Matching powers in a factorization for a sech-type well in two-dimensional hyperbolic space

(a) A particle in two-dimensional hyperbolic space of curvature −1 has H = −∇² + V with V = (17/4) sech²r − 5 sech⁴r − 6 sech⁶r − (7/4) sech⁸r − (1/4) sech¹⁰r (ħ²/2m = 1), where r is the distance from a fixed point. E₀ is its lowest energy. Choose the factorization so as to cancel as much of V as possible. Does it give E₀ exactly?
(b) As in (a), with V = (17/4) sech²r + 4 sech⁴r − 12 sech⁶r − 4 sech⁸r − 4 sech¹⁰r.

Bounds are rounded outwards (lower ones down, upper ones up). Percentages come from the rounded numbers as printed.

(a) The ground state has no node, so work among radial states. Here ∇²ψ = ψ″ + ψ′ coth r, with weight sinh r. Put y = sech²r ∈ (0, 1], so that y′ = −2y tanh r, tanh²r = 1 − y and V = 17y/4 − 5y² − 6y³ − 7y⁴/4 − y⁵/4.

For real W(r), integrating ‖ψ′ + Wψ‖² by parts gives H = A†A + U, with A = d/dr + W and U = V + div W − W², where div W = W′ + W coth r. As A†A ≥ 0, E₀ ≥ inf U, and a number lies under U if the difference can be written with no negative term. Take W = (k + by + ay²) tanh r, and cancel the coefficients in U of
  y⁵: a² − 1/4 = 0, take a = 1/2
  y⁴: −a² + 2ab − 7/4 = b − 2 = 0, so b = 2
  y³: −2ab + 2ak + b² + 5a − 6 = k − 3/2 = 0, so k = 3/2

With W = (3/2 + 2y + y²/2) tanh r,
  div W = 3/2 − y/2 + 9y²/2 + 5y³/2 and W² = 9/4 + 15y/4 − y²/2 − 7y³/2 − 7y⁴/4 − y⁵/4
  U = −3/4
is constant. A annihilates χ = exp(−∫W), and W → 3/2 as r → ∞, so χ is normalizable. So E₀ = −3/4 exactly.

For comparison: take ψ = (1 + 2y)φ with φ = (sech r)^(3/2), so that ψ′/φ = (−3/2 − 7y) tanh r. Averaging over the normalized φ², ⟨yⁿ⁺¹⟩/⟨yⁿ⟩ = (n + 1)/(n + 2), so ⟨y⟩ = 1/2, ⟨y²⟩ = 1/3, ⟨y³⟩ = 1/4, ⟨y⁴⟩ = 1/5, ⟨y⁵⟩ = 1/6, ⟨y⁶⟩ = 1/7 and ⟨y⁷⟩ = 1/8. Then
  norm = ⟨1 + 4y + 4y²⟩ = 1 + 2 + 4/3 = 13/3
  kinetic = ⟨9/4 + 75y/4 + 28y² − 49y³⟩ = 9/4 + 75/8 + 28/3 − 49/4 = 209/24
  potential = ⟨17y/4 + 12y² − 9y³ − 183y⁴/4 − 125y⁵/4 − 8y⁶ − y⁷⟩ = 17/8 + 4 − 9/4 − 183/20 − 125/24 − 8/7 − 1/8 = −9871/840
and E₀ ≤ (209/24 − 9871/840)/(13/3) = −639/910 < −0.702. That is too high by 4.8% of the binding energy (1.00 below the continuum at 1/4).

(b) Put y = sech²r ∈ (0, 1], so that y′ = −2y tanh r, tanh²r = 1 − y and V = 17y/4 + 4y² − 12y³ − 4y⁴ − 4y⁵.

Take W = (k + by + ay²) tanh r, and cancel the coefficients in U of
  y⁵: a² − 4 = 0, take a = 2
  y⁴: −a² + 2ab − 4 = 4b − 8 = 0, so b = 2
  y³: −2ab + 2ak + b² + 5a − 12 = 4k − 6 = 0, so k = 3/2

With W = (3/2 + 2y + 2y²) tanh r,
  div W = 3/2 − y/2 + 10y³ and W² = 9/4 + 15y/4 + 4y² − 2y³ − 4y⁴ − 4y⁵
  U = −3/4
is constant. A annihilates χ = exp(−∫W), and W → 3/2 as r → ∞, so χ is normalizable. So E₀ = −3/4 exactly.

For comparison: the state ψ = (sech r)^a has ⟨yⁿ⁺¹⟩/⟨yⁿ⟩ = (2a + 2n − 1)/(2a + 2n + 1), and kinetic energy 2a²/(2a + 1). So ⟨H⟩ = 2a²/(2a + 1) + 17(2a − 1)/(4(2a + 1)) + 4(2a − 1)/(2a + 3) − 12(2a − 1)/(2a + 5) − 4(2a − 1)/(2a + 7) − 4(2a − 1)/(2a + 9), which has a minimum near a = 3.78, and a = 3 gives E₀ ≤ 18/7 + 85/28 + 20/9 − 60/11 − 20/13 − 4/3 < −0.496. That is too high by 25% of the binding energy (1.00 below the continuum at 1/4).